Local energies for the spin-1 XXZ model on a graph of five sites and seven bonds

The bonds ⟨ij⟩ are 1–2, 1–3, 1–4, 2–3, 2–4, 3–4, 4–5. H = Σ J [Δ SᵢᶻSⱼᶻ − SᵢˣSⱼˣ − SᵢʸSⱼʸ], in the sector whose total Sᶻ is N below its maximum. Enclose the lowest eigenvalue E₀ for
  (a) N = 5; J = 2; Δ = 3
  (b) N = 5; J = 2 on 1–4, 2–4, 3–4 and 4 elsewhere; Δ = −1/2

Bounds are rounded outwards (lower ones down, upper ones up). Percentages come from the rounded numbers as printed.

(a) Label each site by its number m of steps down from Sᶻ = 1, and write each coefficient as ψ times the root of the product of the binomial coefficients C(2, m). No off-diagonal element is positive, so by Perron–Frobenius some ground state is nonnegative and has every symmetry. Up to the site permutations (1 2 3) and (1 2), and flipping all spins, the amplitudes (with their weights) are ψ₁ on 22100 (12), ψ₂ on 22010 (12), ψ₃ on 22001 (12), ψ₄ on 21110 (48), ψ₅ on 21101 (48), ψ₆ on 21020 (24), ψ₇ on 21011 (48), ψ₈ on 11120 (16), ψ₉ on 11111 (32). The weight w counts the configurations that share an amplitude, times that product. H is symmetric for the squared norm Σ wψ², and ⟨H⟩ = Σ wψ(Hψ)/Σ wψ². On the amplitudes, H acts as
  (Hψ)₁ = −4ψ₁ − 2ψ₂ − 8ψ₄
  (Hψ)₂ = −2ψ₁ − 6ψ₂ − 2ψ₃ − 8ψ₄ − 4ψ₆
  (Hψ)₃ = −2ψ₂ − 12ψ₃ − 8ψ₅ − 8ψ₇
  (Hψ)₄ = −2ψ₁ − 2ψ₂ − 4ψ₄ − 2ψ₅ − 2ψ₆ − 2ψ₈
  (Hψ)₅ = −2ψ₃ − 2ψ₄ − 10ψ₅ − 4ψ₇ − 4ψ₉
  (Hψ)₆ = −2ψ₂ − 4ψ₄ − 16ψ₆ − 4ψ₇ − 4ψ₈
  (Hψ)₇ = −2ψ₃ − 4ψ₅ − 2ψ₆ − 10ψ₇ − 4ψ₉
  (Hψ)₈ = −6ψ₄ − 6ψ₆ − 6ψ₈ − 4ψ₉
  (Hψ)₉ = −6ψ₅ − 6ψ₇ − 2ψ₈
The row sums are −14, −22, −30, −14, −22, −30, −22, −22, −14, so E₀ ≥ −30 (Gershgorin).

For any positive ψ, the lowest level is a weighted average of the entry-by-entry ratios Hψ/ψ, as the overlap of ψ with that nonnegative ground state shows. So the least ratio is a lower bound (Barta), while ⟨H⟩ is an upper bound. ψ = (2, 3, 5, 2, 3, 5, 3, 3, 2) gives Hψ = (−30, −68, −114, −40, −64, −118, −70, −68, −42), with ratios of about −15, −22.67, −22.8, −20, −21.33, −23.6, −23.33, −22.67, −21. The least gives E₀ ≥ −118/5 = −23.6, and ⟨H⟩ = (−720 − 2448 − 6840 − 3840 − 9216 − 14160 − 10080 − 3264 − 2688)/(48 + 108 + 300 + 192 + 432 + 600 + 432 + 144 + 128) = −6657/298 ≤ −22.3389.

ψ = (4, 10, 16, 6, 9, 18, 10, 10, 6) gives Hψ = (−84, −220, −364, −126, −198, −412, −228, −228, −134), with ratios of about −21, −22, −22.75, −21, −22, −22.89, −22.8, −22.8, −22.33. The least gives E₀ ≥ −206/9 ≥ −22.8889, and ⟨H⟩ = (−4032 − 26400 − 69888 − 36288 − 85536 − 177984 − 109440 − 36480 − 25728)/(192 + 1200 + 3072 + 1728 + 3888 + 7776 + 4800 + 1600 + 1152) = −8934/397 ≤ −22.5037.

Hence −22.8889 ≤ E₀ ≤ −22.5037, a gap of 3.7% of the trial energy's depth below the best unsymmetrized configuration (at −12). Numerically (uncertified) E₀ ≈ −22.5264, so the lower bound has 94% of the slack.

(b) Now
  (Hψ)₁ = −10ψ₁ − 2ψ₂ − 8ψ₄
  (Hψ)₂ = −2ψ₁ + 2ψ₂ − 4ψ₃ − 16ψ₄ − 4ψ₆
  (Hψ)₃ = −4ψ₂ + 3ψ₃ − 16ψ₅ − 8ψ₇
  (Hψ)₄ = −2ψ₁ − 4ψ₂ − 8ψ₄ − 4ψ₅ − 2ψ₆ − 2ψ₈
  (Hψ)₅ = −4ψ₃ − 4ψ₄ − 7ψ₅ − 4ψ₇ − 4ψ₉
  (Hψ)₆ = −2ψ₂ − 4ψ₄ − 4ψ₆ − 8ψ₇ − 8ψ₈
  (Hψ)₇ = −2ψ₃ − 4ψ₅ − 4ψ₆ − 6ψ₇ − 8ψ₉
  (Hψ)₈ = −6ψ₄ − 12ψ₆ + 2ψ₈ − 8ψ₉
  (Hψ)₉ = −6ψ₅ − 12ψ₇ − 4ψ₈
The row sums are −20, −24, −25, −22, −23, −26, −24, −24, −22, so E₀ ≥ −26.

ψ = (8, 11, 12, 10, 11, 13, 12, 12, 11) gives Hψ = (−182, −254, −280, −234, −257, −306, −280, −280, −258), with ratios of about −22.75, −23.09, −23.33, −23.4, −23.36, −23.54, −23.33, −23.33, −23.45. The least gives E₀ ≥ −306/13 ≥ −23.5385, and ⟨H⟩ = (−17472 − 33528 − 40320 − 112320 − 135696 − 95472 − 161280 − 53760 − 90816)/(768 + 1452 + 1728 + 4800 + 5808 + 4056 + 6912 + 2304 + 3872) ≤ −23.3647.

ψ = (51, 73, 81, 67, 74, 88, 81, 81, 75) gives Hψ = (−1192, −1704, −1881, −1564, −1734, −2062, −1896, −1896, −1740), with ratios of about −23.37, −23.34, −23.22, −23.34, −23.43, −23.43, −23.41, −23.41, −23.2. The least gives E₀ ≥ −867/37 ≥ −23.4325, and ⟨H⟩ = (−729504 − 1492704 − 1828332 − 5029824 − 6159168 − 4354944 − 7371648 − 2457216 − 4176000)/(31212 + 63948 + 78732 + 215472 + 262848 + 185856 + 314928 + 104976 + 180000) ≤ −23.3657.

Hence −23.4325 ≤ E₀ ≤ −23.3657, a gap of 0.31% of the trial energy's depth below the best unsymmetrized configuration (at −2). Numerically E₀ ≈ −23.3660, so the lower bound has over 99% of the slack.